Order of two Bloch levels at Γ in a base-centred orthorhombic lattice with space group Aea2

A particle in the infinite continuum has H = −∇² + V, with

V = −2.5 C₁ + 1.5 C₂ + 0.8 C₃
C₁ = cos x cos y cos z
C₂ = sin x sin 2y
C₃ = sin 2z

The coordinates are the phases bᵢ·r of the conventional cell's reciprocal basis, so ∇² = ∂x² + 0.75∂y² + 1.25∂z², with energies in units of ħ²b₁²/2m. Reciprocal vectors G = (h, j, l) have integer entries with j + l even, and |G|² = h² + 0.75j² + 1.25l².

At Bloch vector k = (0, 0, 0), sector A is even under (x, y, z) → (−x + π, y + π, z), and odd under (x + π, −y + π, z). Sector B is even under (−x, −y, z), and odd under (−x + π, y + π, z). Bound their lowest levels, E_A and E_B, and Δ = E_B − E_A.

Bounds are rounded outwards (lower ones down, upper ones up). Percentages, and bounds on Δ for this V, come from the printed numbers.

Term by term V ≥ −(2.5×1 + 1.5×1 + 0.8×1) = −4.8, and subdividing the cell proves V ≥ v = −2.98.

Sector A has symmetrized waves of kinetic energy 1, 3, 3, …, of which nine are needed.

function | kinetic energy t | mean square
f₁ = sin x | 1 | 1/2
f₂ = cos x sin y cos z | 3 | 1/8
f₃ = sin 2y | 3 | 1/2
f₄ = sin 2x cos y cos z | 6 | 1/8
f₅ = sin x sin 2z | 6 | 1/4
f₆ = cos 2x sin 2y | 7 | 1/4
f₇ = sin 2y sin 2z | 8 | 1/4
f₈ = cos x sin 3y cos z | 9 | 1/8
f₉ = sin x cos 4y | 13 | 1/4

C₁f₁ = (1/2) f₄
C₂f₁ = (1/2) f₃ − (1/2) f₆
C₃f₁ = f₅
Vf₁ = 0.75 f₃ − 1.25 f₄ + 0.8 f₅ − 0.75 f₆
C₁f₃ = (1/2) f₂ + (1/2) f₈
C₂f₃ = (1/2) f₁ − (1/2) f₉
C₃f₃ = f₇
Vf₃ = 0.75 f₁ − 1.25 f₂ + 0.8 f₇ − 1.25 f₈ − 0.75 f₉

So f₁ has energy θ = 1, and squared couplings (after normalization) w₃ = 0.75² = 0.5625, w₄ = 1.25²/4 = 0.390625, w₅ = 0.8²/2 = 0.32 and w₆ = 0.75²/2 = 0.28125. Orthogonal to f₁ and f₃, H ≥ t + v ≥ 3 − 2.98 = 0.02. So E = −0.15 is a lower bound if the Schur complement of H − E on f₁ and f₃ is nonnegative. Each other function lowers that by at most the product of its couplings over t + v − E, which leaves 1/2 × [[a, b], [b, c]], with
a = 1.15 − 0.710625/3.17 − 0.28125/4.17 ≥ 0.858
c = 3.15 − 0.390625/0.17 − 0.32/5.17 − 0.390625/6.17 − 0.28125/10.17 ≥ 0.699
b = 0.75
As a > 0 and ac ≥ b², E_A ≥ −0.15. From above, f₁ + u f₃ has energy (1 + 1.5 u + 3 u²)/(1 + u²), and u = −0.33 gives E_A ≤ 0.76.

Sector B starts at t = 1, 2, 2, …, of which twelve are needed.

function | t | mean square
g₁ = cos x | 1 | 1/2
g₂ = cos y cos z | 2 | 1/4
g₃ = cos y sin z | 2 | 1/4
g₄ = sin x sin y cos z | 3 | 1/8
g₅ = cos x cos 2y | 4 | 1/4
g₆ = cos 2x cos y cos z | 6 | 1/8
g₇ = cos x cos 2z | 6 | 1/4
g₈ = cos x sin 2z | 6 | 1/4
g₉ = sin 2x sin 2y | 7 | 1/4
g₁₀ = sin x sin 3y cos z | 9 | 1/8
g₁₁ = cos x cos 2y cos 2z | 9 | 1/8
g₁₂ = cos y sin 3z | 12 | 1/4

C₁g₁ = (1/2) g₂ + (1/2) g₆
C₂g₁ = (1/2) g₉
C₃g₁ = g₈
Vg₁ = −1.25 g₂ − 1.25 g₆ + 0.8 g₈ + 0.75 g₉
C₁g₂ = (1/4) g₁ + (1/4) g₅ + (1/4) g₇ + (1/4) g₁₁
C₂g₂ = (1/2) g₄ + (1/2) g₁₀
C₃g₂ = (1/2) g₃ + (1/2) g₁₂
Vg₂ = −0.625 g₁ + 0.4 g₃ + 0.75 g₄ − 0.625 g₅ − 0.625 g₇ + 0.75 g₁₀ − 0.625 g₁₁ + 0.4 g₁₂

Here θ = 1, and w₂ = 1.25²/2 = 0.78125, w₆ = 1.25²/4 = 0.390625, w₈ = 0.8²/2 = 0.32 and w₉ = 0.75²/2 = 0.28125. Keeping g₁ and g₂, with E = −1.06 below 2 − 2.98:
a = 2.06 − 0.710625/4.08 − 0.28125/5.08 ≥ 1.83
c = 1.53 − 0.08/0.08 − 0.140625/1.08 − 0.1953125/2.08 − 0.1953125/4.08 − (61/256)/7.08 − 0.08/10.08 ≥ 0.216
b = −0.625
As a > 0 and ac ≥ b², E_B ≥ −1.06. From above, g₁ + u g₂ has energy (1 − 1.25 u + u²)/(1 + 0.5 u²), and u = 0.82 gives E_B ≤ 0.49.

So far −1.82 ≤ Δ ≤ 0.64, which leaves the order open. Now let P project on a sector's n functions of least kinetic energy, listed above or not. Ritz's upper bound ignores the rest. Schur's lower bound keeps the couplings to them, but lowers V to −2.98 among them. Aronszajn's lowers W = V + 2.98 ≥ 0 to WP(PWP)⁻¹PW, and also bounds the second level, which Temple's inequality needs.

sector | n | Ritz (upper) | Schur | Aronszajn | Temple | (upper − best lower)/splitting | time
A | 1 | 1.00 | −0.46 | −0.28 | no bound | 365% | 4 ms
A | 4 | 0.74 | 0.39 | 0.43 | −2.71 | 88% | 4 ms
A | 9 | 0.604 | 0.510 | 0.518 | 0.342 | 25% | 4 ms
A | 25 | 0.5546 | 0.5482 | 0.5484 | 0.5149 | 1.8% | 6 ms
A | 57 | 0.549639 | 0.549589 | 0.549590 | 0.549015 | 0.014% | 10 ms
A | 127 | 0.54959542 | 0.54959534 | 0.54959534 | 0.54959361 | 2.3×10⁻⁵% | 30 ms
B | 1 | 1.00 | −1.35 | −1.10 | no bound | 598% | 5 ms
B | 3 | 0.46 | −0.31 | −0.16 | no bound | 177% | 5 ms
B | 10 | 0.264 | 0.165 | 0.173 | −0.150 | 26% | 5 ms
B | 27 | 0.2006 | 0.1982 | 0.1983 | 0.1770 | 0.66% | 7 ms
B | 61 | 0.198709 | 0.198651 | 0.198653 | 0.197727 | 0.016% | 14 ms
B | 141 | 0.19865783 | 0.19865773 | 0.19865773 | 0.19865484 | 2.8×10⁻⁵% | 39 ms

Hence −0.35093769 ≤ Δ ≤ −0.35093751, and B is lower. Among all the levels at this k (uncertified), E_A is band 3 and E_B is band 2.

First-order perturbation theory gives Δ = 0, missing the splitting. Second order gives 1 − 0.5625/2 − 0.710625/5 − 0.28125/6 ≈ 0.52975 for A, which is provably too low, by about 5.7% of |Δ|. For B it gives 1 − 0.78125/1 − 0.710625/5 − 0.28125/6 ≈ 0.02975, which is provably too low, by about 48% of |Δ|.

By Hellmann–Feynman, ⟨C⟩ is a level's slope in that term's amplitude. Every term has mean 0 in f₁ and g₁. The means in the converged states are uncertified, and the last column is proved.

term | mean in state A | in state B | Δ without the term
C₁ | 0.08 | 0.41 | [0.246, 0.247]
C₂ | −0.36 | −0.10 | [−0.586, −0.585]
C₃ | −0.16 | −0.23 | [−0.319, −0.318]

Removing C₁ reverses the order.